A band-filling lower bound for the Kondo lattice model on the triangular bilayer at n = 1

Spin-½ electrons move on an infinite two-dimensional lattice with sites A and B in each cell. Each site i also has a localized spin ½, labelled i′. Each cell's bonds, with the far end's cell offset in brackets, are of two types:
  α: A–A(1,0), B–B(1,0), A–A(0,1), B–B(0,1), A–A(1,1), B–B(1,1), with t = 1
  β (between the layers): A–B, with t = 0.7
Each site has seven bonds.

  H = −Σ_bonds t T_ij + Σ_sites J_K S_i·S_i′,

with T_ij = Σ_σ (c†_iσ c_jσ + h.c.), n_i = n_i↑ + n_i↓ and S_i the spin at i. Here J_K = 1.5. There is n = 1 electron per site, and e is the ground-state energy per site. How well does Pauli's principle for composite fermions bound e?

Bounds are rounded outwards (lower ones down, upper ones up). Gaps and percentages come from the printed numbers.

All sites are equivalent, so a ground state averaged over lattice symmetries and spin rotations has ⟨n_iσ⟩ = 1/2. Let F_i = (S_i′·σ)c_i, with σ the Pauli matrices, and y = S_i·S_i′. Summed over spin, c†F = 2y and F†F = (3/4)n_i − 2y. The mean anticommutators are 1 for c and 3/4 − 2⟨y⟩ for F, with no cross term, and ⟨y⟩ ≥ −3/4 makes the latter at most 9/4. For any μ and λ, H − (μ − 3λ/4)N is a quadratic form in (c, F), and each level ε of the hopping matrix gives it the block [[ε − μ, 0.375 + λ/2], [0.375 + λ/2, λ]]. Since 0 ≤ A†A ≤ {A, A†} for any sum A of these operators, the matching block of occupations lies between 0 and diag(1, 9/4). Its least energy f is the sum of the negative eigenvalues of that diagonal matrix times the form's block. They solve E² − τE + D = 0, with τ the product's trace and D its determinant. With both spins,
  e ≥ μ − 0.75λ + 2 avg f(ε),
where avg is the mean over the levels.

At wave vector k the levels solve ε² + (4 cos k₁ + 4 cos k₂ + 4 cos(k₁ + k₂))ε + 5.51 + 4 cos k₁ + 4 cos k₂ + 2 cos 2k₁ + 4 cos(k₁ + k₂) + 4 cos(k₁ − k₂) + 2 cos 2k₂ + 4 cos(2k₁ + k₂) + 4 cos(k₁ + 2k₂) + 2 cos(2k₁ + 2k₂) = 0. Let w sum the products of t over the walks of j steps from A to each site. By j:
    1: 1 on A(−1,−1), A(−1,0), A(0,−1), A(0,1), A(1,0), A(1,1); 0.7 on B. Σw² = 6.49.
    2: 6.49 on A; 2 on 12 sites; 1.4 on 6 sites; 1 on 6 sites. Σw² = 107.8801.
    3: 16.47 on 6 sites; 12.943 on B; 12 on A; 6 on 12 sites; 4.2 on 12 sites; 3 on 12 sites; 2.1 on 6 sites; 1 on 6 sites. Σw² ≈ 2723.2.
The moment M_j = avg ε^j is (−1)^j w at the start, and M_2j = Σw². These and longer walks give M_1 = 0, M_2 = 6.49, M_3 = −12, M_4 = 107.8801, M_5 = −418.8, M_6 ≈ 2723.2, M_7 ≈ −13885 and M_8 ≈ 84331. Numbers marked ≈ are rounded from exact fractions, which the later steps use.

A site's |t| add up to 6.7, so x = ε/6.7 lies in [−1, 1], and any polynomial p(x) ≤ f there gives a bound. It suffices that p ≤ 0, p ≤ τ and p² − τp + D ≥ 0, which exact root isolation confirms. The mean of x^j is M_j/6.7^j, shown rounded where it is long.
  μ = −0.1, λ = 0.1: τ = ε + 0.325, D = 0.225ε − 2457/6400, p = −4.148x² + 3.407x − 0.7, and −0.175 + 2(−0.7 − 4.148 × 0.1445756) gives e ≥ −2.7744.
  μ = 0.6, λ = 0.1: τ = ε − 0.375, D = 0.225ε − 693/1280, p = −1.25x⁴ − 3.782x³ − 4.028x² + 4.829x − 1.029, and 0.525 + 2(−1.029 − 4.028 × 0.1445756 − 3.782 × (−0.03989852) − 1.25 × 0.05353553) gives e ≥ −2.5298.
  μ = 0.4, λ = 0.1: τ = ε − 0.175, D = 0.225ε − 3177/6400, p = −0.604x⁶ + 2.888x⁵ + 3.077x⁴ − 3.732x³ − 5.338x² + 4.548x − 0.84, and 0.325 + 2(−0.84 − 5.338 × 0.1445756 − 3.732 × (−0.03989852) + 3.077 × 0.05353553 + 2.888 × (−0.03101935) − 0.604 × 0.03010475) gives e ≥ −2.4868.
For the last, with each entry rounded from its exact value:
ε | τ | D | roots | f | p
−6.7 | −6.875 | −2.004 | −7.155, 0.280 | −7.155 | −7.409
−5.025 | −5.200 | −1.627 | −5.496, 0.296 | −5.496 | −5.498
−3.35 | −3.525 | −1.250 | −3.850, 0.325 | −3.850 | −3.889
−1.675 | −1.850 | −0.873 | −2.240, 0.390 | −2.240 | −2.243
0 | −0.175 | −0.496 | −0.797, 0.622 | −0.797 | −0.840
1.675 | 1.500 | −0.120 | −0.076, 1.576 | −0.076 | −0.080
3.35 | 3.175 | 0.257 | 0.083, 3.092 | 0 | −0.094
5.025 | 4.850 | 0.634 | 0.134, 4.716 | 0 | −0.455
6.7 | 6.525 | 1.011 | 0.159, 6.366 | 0 | −0.001

Upper bounds come from trial states. Uncorrelated sites, filled at random so as to minimize just the on-site terms, have energy −1.125. A Fermi sea among frozen local spins (hardly any net spin) gives e ≤ −2.0748. Separate strips holding 3/7 of the bonds, in matrix-product states of bond dimension 50, give e ≤ −1.6468. A gap is the distance from a lower bound to −2.0748, relative to the energy −1.125 + 2.0748 = 0.9498 gained over the uncorrelated sites.

Higher degrees use longer walks:
highest degree allowed | μ | λ | lower bound | gap | seconds
2 | −0.1 | 0.1 | −2.7744 | 74% | 0.1
4 | 0.6 | 0.1 | −2.5298 | 48% | 0.1
6 | 0.4 | 0.1 | −2.4868 | 43% | 0.1
8 | 0.37 | 0.1 | −2.4419 | 39% | 0.2
12 | 0.37 | 0.07 | −2.4348 | 38% | 0.4
16 | 0.39 | 0.08 | −2.4296 | 37% | 0.5
24 | 0.38 | 0.08 | −2.4294 | 37% | 2

Bounding the two parts of H separately gives −2.0631 for the free band (at degree 24) and −1.125 for the on-site term, or −3.1881 together, a gap of 117%. The table's last row closes 68% of that. With λ = 0, which leaves out the identity for F†F, degree 24 gives −2.4674 in place of −2.4294.

Anderson's bound instead spreads one cell of H − μN over equivalent terms of an operator h on the sites A00 B00 A01 A11, numbered from 1, and takes its lowest level over all particle numbers. Sites are named by position, so B10 is site B of cell (1,0). The best weights, at μ = 2.04, round to
  h = −4.43(T_13 + T_14)/2 − 1.57 T_34 − 0.7 T_12 + 2.04 S_1·S_1′ + 0.11 S_2·S_2′ + 0.85(S_3·S_3′ + S_4·S_4′)/2 − 1.38 n_1 + 0.08 n_2 − 2.78(n_3 + n_4)/2.
With 0, 1, 2, … electrons the lowest levels are about 0.00, −6.12, −10.96, −11.363, −11.385, −11.377, −10.99, −10.42, −8.16. The proved minimum gives e ≥ [−11.3849 + 2.04 × 2]/2 ≥ −3.6525. A separate certificate, not shown, has less rounded coefficients, and its own minimum over all particle numbers gives −3.6516.
Below, n varies, and new upper bounds are from mean-field states.
n | separate parts | degree 24 | cluster | upper bound
1/4 | −1.5014 | −1.3002 | −1.8363 | −1.2212
1/2 | −2.4420 | −2.0258 | −3.3862 | −1.8865
3/4 | −2.9688 | −2.3636 | −4.0653 | −2.1388
1 | −3.1881 | −2.4294 | −3.6516 | −2.0748
The cluster never beats the degree-24 bound here.

Result: −2.4294 ≤ e ≤ −2.0748, a gap of 37%. The lower bound comes from band filling at degree 24, by a separate certificate that is not shown.